Quantum Max Cut on a graph with 14 vertices and 27 edges

On 14 qubits, hᵢⱼ = (1 − SWAPᵢⱼ)/2 projects on a singlet. Bound the top eigenvalue λ of Σ hᵢⱼ over the 27 edges 1–2, 2–3, 3–4, 3–10, 3–11, 3–13, 3–14, 4–5, 4–11, 4–12, 4–14, 5–6, 5–9, 6–7, 6–13, 7–8, 7–11, 8–9, 8–14, 9–10, 10–11, 10–12, 10–13, 11–12, 12–13, 12–14, 13–14.

Bounds are rounded outwards (lower ones down, upper ones up). Percentages come from the printed bounds, and the share of λ that the matching achieves is rounded down.

Any state's score bounds λ from below. A maximum cut, {1,3,6,9,11,12,14} | {2,4,5,7,8,10,13}, misses 3–11, 3–14, 4–5, 7–8, 10–13, 11–12, 12–14, and scores 20/2 as a product state. Singlets on the matching 1–2, 3–14, 4–12, 5–9, 6–13, 7–8, 10–11 leave 1/4 on the other edges, and score 7 + 20/4 = 12.

From above, a star of d edges has Σh ≤ (d+1)/2, so the positive parts of 2⟨h⟩ − 1 form a fractional matching. Its dual, yᵢ + yⱼ ≥ 1 with y = 1 on {2} and 1/2 on {3…14} (0 elsewhere), gives λ ≤ (27 + 7)/2 = 17.

Squares of Hermitian operators are nonnegative, and expand by h² = h and {hᵢⱼ, hᵢₖ} = (hᵢⱼ + hᵢₖ − hⱼₖ)/2. Images are under the 10 symmetries generated by (6 9)(7 8)(10 13)(11 14) and (4 13 11 14 10)(5 6 7 8 9).
  (3 − 2(h₁,₂ + h₂,₃))² = 9 − 6(h₁,₂ + h₂,₃) − 2h₁,₃, weight 8
  (4 − 2(h₃,₄ + h₄,₁₂) − (h₄,₅ + h₄,₁₁ + h₄,₁₄))² = 16 − 7(h₃,₄ + h₄,₁₂) − 4(h₄,₅ + h₄,₁₁ + h₄,₁₄) − (h₃,₅ + h₃,₁₁ + h₃,₁₄ + h₅,₁₂ + h₁₁,₁₂ + h₁₂,₁₄) − 2h₃,₁₂ − 0.5(h₅,₁₁ + h₅,₁₄ + h₁₁,₁₄), weight 1, 5 images
  (6 − 3(h₃,₄ + h₄,₁₂) − 2(h₄,₅ + h₄,₁₁ + h₄,₁₄))² = 36 − 13.5(h₃,₄ + h₄,₁₂) − 10(h₄,₅ + h₄,₁₁ + h₄,₁₄) − 3(h₃,₅ + h₃,₁₁ + h₃,₁₄ + h₅,₁₂ + h₁₁,₁₂ + h₁₂,₁₄) − 4.5h₃,₁₂ − 2(h₅,₁₁ + h₅,₁₄ + h₁₁,₁₄), weight 2, 5 images
  (2 − (h₄,₅ + h₅,₆ + h₅,₉))² = 4 − 2(h₄,₅ + h₅,₆ + h₅,₉) − 0.5(h₄,₆ + h₄,₉ + h₆,₉), weight 12, 5 images
The weighted sum is ≥ 0, with constant 8×9 + 5×16 + 5×2×36 + 5×12×4 = 752. Dropping non-edges, each coefficient of −h should reach 48:
  1–2: 8×6 = 48
  2–3: 8×6 = 48
  3–4, 3–10, 3–11, 3–13, 3–14: 7 + 2×1 + 2×13.5 + 2×2×3 = 48
  4–5, 6–13, 7–11, 8–14, 9–10: 4 + 2×10 + 12×2 = 48
  4–11, 4–14, 10–11, 10–13, 13–14: 2×4 + 2×2×10 = 48
  4–12, 10–12, 11–12, 12–13, 12–14: 7 + 2×1 + 2×13.5 + 2×2×3 = 48
  5–6, 5–9, 6–7, 7–8, 8–9: 2×12×2 = 48
So λ ≤ 752/48 < 15.6667.

Diagonalization certifies 13.5925 ≤ λ ≤ 13.5926. Measured from the lower end, the stars are 25% off and these squares 15%. At level k of a hierarchy, a semidefinite program finds the best sum of squares of degree-k polynomials in Paulis or swaps:
  Pauli level 1 (21 moments): λ ≤ 17.7501, 31% off
  swap level 1 (384 moments, 0.1 s): λ ≤ 14.3099, 5.3% off
  Pauli level 2 (384 moments, 0.3 s): λ ≤ 13.9511, 2.6% off

Uncertified ⟨h⟩ at swap level 1 (in brackets, one of several top eigenstates, symmetrized), for one edge of each symmetry class: 0.92 (0.94) on 1–2, 0.50 (0.48) on 2–3, 0.47 (0.46) on 3–4, 0.62 (0.59) on 4–5, 0.40 (0.35) on 4–11, 0.49 (0.47) on 4–12, 0.61 (0.57) on 5–6. The relaxation puts 24.023 on the 78 pairs within {2…14}, where a total spin ≥ 1/2 allows (13 − 1)(13 + 3)/8 = 24. That constraint alone gains almost nothing.

Total spin 7 scores 0. For each lower total spin S, the top eigenvalue, and its bound from swap level 1 with ⟨hS²⟩ = S(S+1)⟨h⟩ imposed:
  S = 6, irrep [13,1], dimension 14 − 1 = 13: 3.930; bound 3.936
  S = 5, irrep [12,2], dimension 91 − 14 = 77: 6.753; bound 7.035
  S = 4, irrep [11,3], dimension 364 − 91 = 273: 9.117; bound 9.633
  S = 3, irrep [10,4], dimension 1001 − 364 = 637: 11.012; bound 11.581
  S = 2, irrep [9,5], dimension 2002 − 1001 = 1001: 12.294; bound 12.985
  S = 1, irrep [8,6], dimension 3003 − 2002 = 1001: 13.160; bound 13.903
  S = 0, irrep [7,7], dimension 3432 − 3003 = 429: 13.593; bound 14.303
Only S = 0 and 1 have bounds reaching λ.

By the printed squares alone, the matching achieves 12/15.6667 ≥ 76.5% of λ.